Half molecule, half atom: a lower bound for masses 1, 1 and 1/2 and charges −1, −1 and 2

In the 3D continuum (ħ = 1), three particles with masses 1, 1 and 1/2 and charges −1, −1 and 2 have
H = p₁²/2 + p₂²/2 + p₃² + 1/r₁₂ − 2/r₁₃ − 2/r₂₃.
E is the bottom of the spectrum at zero total momentum, with no exchange symmetry imposed.

Final and intermediate bounds are rounded outwards (lower ones down, upper ones up), with their coefficients and those of P rounded in the safe direction. Gaps come from the printed bounds.

1. The split. H is the sum of a molecule with 1 and 2 fixed and an atom with 3 fixed, so E is at least the sum of their lowest energies:
H′ = p₃² + 1.32(0.75/r₁₂ − 1/r₁₃ − 1/r₂₃),
H″ = p₁²/2 + p₂²/2 + 1/(100r₁₂) − 0.68/r₁₃ − 0.68/r₂₃.
By scaling, H′ is at least (1/2)·1.32² times the least value of ε + 0.75/R, where ε is the lowest level of h = −∇²/2 − 1/r₁ − 1/r₂ with centres R apart.

2. The molecule at a few distances. Put ξ = (r₁ + r₂)/R, η = (r₂ − r₁)/R, x = η² and ψ = (ξ + c)^σ·e^(−pξ)P(x), with σ = 2R/(2p) − 1. Then hψ/ψ + 2p²/R² = (GP/P − f)/(2r₁r₂), where y = 1/(ξ + c),
f = σ[2pc + σ + 1 − 2(p(c² − 1) + cσ)y + (σ − 1)(c² − 1)y²] and GP = (1 − x)(p²P − 2P′ − 4xP″) + 4xP′.
By Barta's inequality, P > 0 and GP ≥ P·max f prove that h is at least −2p²/R². P comes from the power series, and a polynomial is nonnegative on [0, 1] if its coefficients' running sums are.
R = 0.77, p = 0.684: σ = 1.54/1.368 − 1 ≈ 0.12573, and c = 0.93 gives f ≤ 0.3015 − 0.0061y + 0.0149y² ≤ 0.3024 for 0 < y ≤ 1/1.93. P = 1 + 0.082x has GP − 0.3024P = 0.001456 + 0.037711392x − 0.038364192x² ≥ 0. So R²ε ≥ −0.935712.
R = 1.2, p = 0.997: σ = 2.4/1.994 − 1 ≈ 0.20361, and c = 0.92 gives f ≤ 0.6186 − 0.0139y + 0.0250y² ≤ 0.6186 for 0 < y ≤ 1/1.92. P = 1 + 0.187x has GP − 0.6186P = 0.001409 + 0.198192483x − 0.185879683x² ≥ 0. So R²ε ≥ −1.988018.
R = 1.8, p = 1.37: σ = 3.6/2.74 − 1 ≈ 0.31387, and c = 0.9 gives f ≤ 1.187 − 0.013y + 0.041y² ≤ 1.192 for 0 < y ≤ 1/1.9. P = 1 + 0.3424x + 0.0343x² has GP − 1.192P = 0.0001 + 0.00040976x + 0.06684151x² − 0.06437767x³ ≥ 0. So R²ε ≥ −3.7538.
R = 2.6, p = 1.83: σ = 5.2/3.66 − 1 ≈ 0.42077, and c = 0.9 gives f ≤ 1.984 − 0.026y + 0.047y² ≤ 1.984 for 0 < y ≤ 1/1.9. P = 1 + 0.68x + 0.13x² has GP − 1.984P = 0.0049 + 0.099232x + 0.500185x² − 0.435357x³ ≥ 0. So R²ε ≥ −6.6978.
R = 4.7, p = 2.88: σ = 9.4/5.76 − 1 ≈ 0.63194, and c = 0.9 gives f ≤ 4.308 − 0.027y + 0.045y² ≤ 4.308 for 0 < y ≤ 1/1.9. P = 1 + 1.99x + 0.96x² + 0.21x³ has GP − 4.308P = 0.0064 + 0.058536x + 0.221088x² + 1.69452x³ − 1.741824x⁴ ≥ 0. So R²ε ≥ −16.5888.

3. Between them. R²ε is concave, since in units of R the operator R²h is linear in R. So it lies above its chords, and for U = ε + 0.75/R:
R ≤ 0.62: the united atom gives R²ε ≥ −2R², and U ≥ −0.791.
0.62 to 0.77: R²ε ≥ −0.079 − 1.113R, so U ≥ −0.079/R² − 0.363/R ≥ −0.791, with the minimum at R = 0.62.
0.77 to 1.2: R²ε ≥ 0.949 − 2.448R, so U ≥ 0.949/R² − 1.698/R ≥ −0.760, with the minimum at R ≈ 1.12.
1.2 to 1.8: R²ε ≥ 1.543 − 2.943R, so U ≥ 1.543/R² − 2.193/R ≥ −0.780, with the minimum at R ≈ 1.41.
1.8 to 2.6: R²ε ≥ 2.870 − 3.68R, so U ≥ 2.870/R² − 2.93/R ≥ −0.748, with the minimum at R ≈ 1.96.
2.6 to 4.7: R²ε ≥ 5.548 − 4.71R, so U ≥ 5.548/R² − 3.96/R ≥ −0.707, with the minimum at R ≈ 2.80.
R ≥ 4.7: ε rises with R (Lieb and Simon), so U ≥ −16.5888/4.7² ≥ −0.751.
So H′ ≥ −(1/2)·1.32²·0.791 ≥ −0.690.

4. The atom. Without 1/(100r₁₂) the ground state is exp(−0.68r₁₃ − 0.68r₂₃), at −0.2312 − 0.2312 = −0.4624, and the next level is 0.1734 higher. The bare ground state has ⟨r₁₂⟩ = 35/(16·0.68) = 875/272, so by Cauchy–Schwarz 1/(100r₁₂) is at least 0.01/(875/272) times its projector. That lifts this one state and leaves the next level where it is.
H″ ≥ −0.4624 + min(0.01/(875/272), 0.1734) ≥ −0.460. Together, E ≥ −0.690 − 0.460 = −1.15.

5. Bazley's bound on the whole of H. With p₃² dropped, the bare state exp(−2r₁₃ − 2r₂₃) has ⟨r₁₂⟩ = 35/32, and the same projection gives E ≥ −4 + min(1/(35/32), 3/2) = −108/35 ≥ −3.086.

6. A trial state. Any state's mean energy bounds E from above. Put r₁₂ = x + y, r₁₃ = x + z, r₂₃ = y + z, with volume r₁₂r₁₃r₂₃ dx dy dz. For the weight exp(−αx − βy − γz), let Π = αβγ. In units of 1/Π³, the overlap (the integral of 1) is 2(α + β + γ)(αβ + αγ + βγ) − 4Π, and the integral of 1/r₁₂ is 2α²β² + (α + β + γ)Π. By parts, ψ = e^(−F) has ⟨p²⟩ = ⟨∇²F⟩/2. Between two exponentials with exponents a, b and a′, b′ at a particle, its p² gives (a + b)(a′ + b′) − (ab′ + a′b)(1 − cos θ), with θ the angle there, and the integral of 1 − cos θ₁ is 4α²(β + γ). Take ψ = φ + χ, with φ = exp(−r₁₂ − 2r₁₃ − 5r₂₃) and χ = exp(−r₁₂ − 5r₁₃ − 2r₂₃).
φ² has (α, β, γ) = (6, 12, 14), Π = 1008 and overlap 2·32·324 − 4·1008 = 16704. 1/r₁₂ gives 2·72² + 32256 = 42624, 1/r₁₃ gives 2·84² + 32256 = 46368 and 1/r₂₃ gives 2·168² + 32256 = 88704.
Then p₁² gives 42624 + 2·46368 = 135360, p₂² gives 42624 + 5·88704 = 486144 and p₃² gives 2·46368 + 5·88704 = 536256. The kinetic energy is (1/2)·135360 + (1/2)·486144 + 536256 = 847008 and the net attraction is −42624 + 2·46368 + 2·88704 = 227520.
φχ has (α, β, γ) = (9, 9, 14), Π = 1134 and overlap 2·32·333 − 4·1134 = 16776. 1/r₁₂ gives 2·81² + 36288 = 49410, 1/r₁₃ gives 2·126² + 36288 = 68040 and 1/r₂₃ gives 2·126² + 36288 = 68040. The three 1 − cos θ give 7452, 7452 and 14112.
Then p₁² gives 18·16776 − 7·7452 = 249804, p₂² gives 18·16776 − 7·7452 = 249804 and p₃² gives 49·16776 − 29·14112 = 412776. The kinetic energy is (1/2)·249804 + (1/2)·249804 + 412776 = 662580 and the net attraction is −49410 + 2·68040 + 2·68040 = 222750.
χ² mirrors φ², so φχ counts with the relative weight (8/9)³ = 512/729. The sums are about 28486.3 for the norm, 1312360 for the kinetic energy and 383964 for the attraction.
Multiplying the exponents by λ gives ⟨H⟩ ≤ 46.07λ² − 13.47λ. At λ ≈ 0.1462, E ≤ −13.47²/(4·46.07) ≤ −0.984.

Result: −1.15 ≤ E ≤ −0.984. Relative to the trial state's total binding, 0.984, the gaps are 16.9% (molecule plus atom) and 214% (Bazley). A large basis gives −1.008 (uncertified), 0.142 above the lower bound and 0.024 below the upper.

Second case. Three particles with masses 1, 1 and 1/2 and charges −1, −1 and 4 have
H = p₁²/2 + p₂²/2 + p₃² + 1/r₁₂ − 4/r₁₃ − 4/r₂₃.

1. The split.
H′ = p₃² + 2.4(0.4/r₁₂ − 1/r₁₃ − 1/r₂₃),
H″ = p₁²/2 + p₂²/2 + 1/(25r₁₂) − 1.6/r₁₃ − 1.6/r₂₃.
By scaling, H′ is at least (1/2)·2.4² times the least value of ε + 0.4/R, where ε is the lowest level of h = −∇²/2 − 1/r₁ − 1/r₂ with centres R apart.

2. The molecule at a few distances.
R = 0.61, p = 0.558: σ = 1.22/1.116 − 1 ≈ 0.093190, and c = 0.94 gives f ≤ 0.1997 − 0.0042y + 0.0099y² ≤ 0.2002 for 0 < y ≤ 1/1.94. P = 1 + 0.055x has GP − 0.2002P = 0.001164 + 0.02475002x − 0.01712502x² ≥ 0. So R²ε ≥ −0.622728.
R = 0.79, p = 0.7: σ = 1.58/1.4 − 1 ≈ 0.12857, and c = 0.93 gives f ≤ 0.3126 − 0.0064y + 0.0152y² ≤ 0.3134 for 0 < y ≤ 1/1.93. P = 1 + 0.088x has GP − 0.3134P = 0.0006 + 0.0535408x − 0.04312x² ≥ 0. So R²ε ≥ −0.98.
R = 1.1, p = 0.928: σ = 2.2/1.856 − 1 ≈ 0.18534, and c = 0.92 gives f ≤ 0.5362 − 0.0103y + 0.0232y² ≤ 0.5372 for 0 < y ≤ 1/1.92. P = 1 + 0.16x has GP − 0.5372P = 0.003984 + 0.15065344x − 0.13778944x² ≥ 0. So R²ε ≥ −1.722368.
R = 1.6, p = 1.25: σ = 3.2/2.5 − 1 = 0.28, and c = 0.9 gives f ≤ 0.989 − 0.008y + 0.039y² ≤ 0.996 for 0 < y ≤ 1/1.9. P = 1 + 0.283x + 0.024x² has GP − 0.996P = 0.0005 + 0.0078195x + 0.0514085x² − 0.0375x³ ≥ 0. So R²ε ≥ −3.125.
R = 2.3, p = 1.66: σ = 4.6/3.32 − 1 ≈ 0.38554, and c = 0.9 gives f ≤ 1.687 − 0.024y + 0.046y² ≤ 1.688 for 0 < y ≤ 1/1.9. P = 1 + 0.53x + 0.08x² has GP − 1.688P = 0.0076 + 0.030228x + 0.22494x² − 0.220448x³ ≥ 0. So R²ε ≥ −5.5112.

3. Between them. R²ε is concave, since in units of R the operator R²h is linear in R. So it lies above its chords, and for U = ε + 0.4/R:
R ≤ 0.45: the united atom gives R²ε ≥ −2R², and U ≥ −1.112.
0.45 to 0.61: R²ε ≥ 0.207 − 1.361R, so U ≥ 0.207/R² − 0.961/R ≥ −1.114, with the minimum at R = 0.45.
0.61 to 0.79: R²ε ≥ 0.588 − 1.985R, so U ≥ 0.588/R² − 1.585/R ≥ −1.069, with the minimum at R ≈ 0.742.
0.79 to 1.1: R²ε ≥ 0.912 − 2.395R, so U ≥ 0.912/R² − 1.995/R ≥ −1.092, with the minimum at R ≈ 0.914.
1.1 to 1.6: R²ε ≥ 1.364 − 2.806R, so U ≥ 1.364/R² − 2.406/R ≥ −1.062, with the minimum at R ≈ 1.13.
1.6 to 2.3: R²ε ≥ 2.329 − 3.409R, so U ≥ 2.329/R² − 3.009/R ≥ −0.971, with the minimum at R = 1.6.
R ≥ 2.3: ε rises with R (Lieb and Simon), so U ≥ −5.5112/2.3² ≥ −1.042.
So H′ ≥ −(1/2)·2.4²·1.114 ≥ −3.209.

4. The atom. Without 1/(25r₁₂) the ground state is exp(−1.6r₁₃ − 1.6r₂₃), at −1.28 − 1.28 = −2.56, and the next level is 0.96 higher. The bare ground state has ⟨r₁₂⟩ = 35/(16·1.6) = 175/128, so by Cauchy–Schwarz 1/(25r₁₂) is at least 0.04/(175/128) times its projector.
H″ ≥ −2.56 + min(0.04/(175/128), 0.96) ≥ −2.531. Together, E ≥ −3.209 − 2.531 = −5.74.

5. Bazley's bound on the whole of H. With p₃² dropped, the bare state exp(−4r₁₃ − 4r₂₃) has ⟨r₁₂⟩ = 35/64, and the same projection gives E ≥ −16 + min(1/(35/64), 6) = −496/35 ≥ −14.172.

6. A trial state. Take ψ = φ + χ, with φ = exp(−r₁₂ − 2r₁₃ − 4r₂₃) and χ = exp(−r₁₂ − 4r₁₃ − 2r₂₃).
φ² has (α, β, γ) = (6, 10, 12), Π = 720 and overlap 2·28·252 − 4·720 = 11232. 1/r₁₂ gives 2·60² + 20160 = 27360, 1/r₁₃ gives 2·72² + 20160 = 30528 and 1/r₂₃ gives 2·120² + 20160 = 48960.
Then p₁² gives 27360 + 2·30528 = 88416, p₂² gives 27360 + 4·48960 = 223200 and p₃² gives 2·30528 + 4·48960 = 256896. The kinetic energy is (1/2)·88416 + (1/2)·223200 + 256896 = 412704 and the net attraction is −27360 + 4·30528 + 4·48960 = 290592.
φχ has (α, β, γ) = (8, 8, 12), Π = 768 and overlap 2·28·256 − 4·768 = 11264. 1/r₁₂ gives 2·64² + 21504 = 29696, 1/r₁₃ gives 2·96² + 21504 = 39936 and 1/r₂₃ gives 2·96² + 21504 = 39936. The three 1 − cos θ give 5120, 5120 and 9216.
Then p₁² gives 15·11264 − 6·5120 = 138240, p₂² gives 15·11264 − 6·5120 = 138240 and p₃² gives 36·11264 − 20·9216 = 221184. The kinetic energy is (1/2)·138240 + (1/2)·138240 + 221184 = 359424 and the net attraction is −29696 + 4·39936 + 4·39936 = 289792.
χ² mirrors φ², so φχ counts with the relative weight (15/16)³ ≈ 0.82397461. The sums are about 20513.3 for the norm, 708860 for the kinetic energy and 529373 for the attraction.
Multiplying the exponents by λ gives ⟨H⟩ ≤ 34.557λ² − 25.806λ. At λ ≈ 0.3734, E ≤ −25.806²/(4·34.557) ≤ −4.817.

Result: −5.74 ≤ E ≤ −4.817. Relative to the trial state's total binding, 4.817, the gaps are 19.2% (molecule plus atom) and 194% (Bazley). A large basis gives −4.898 (uncertified).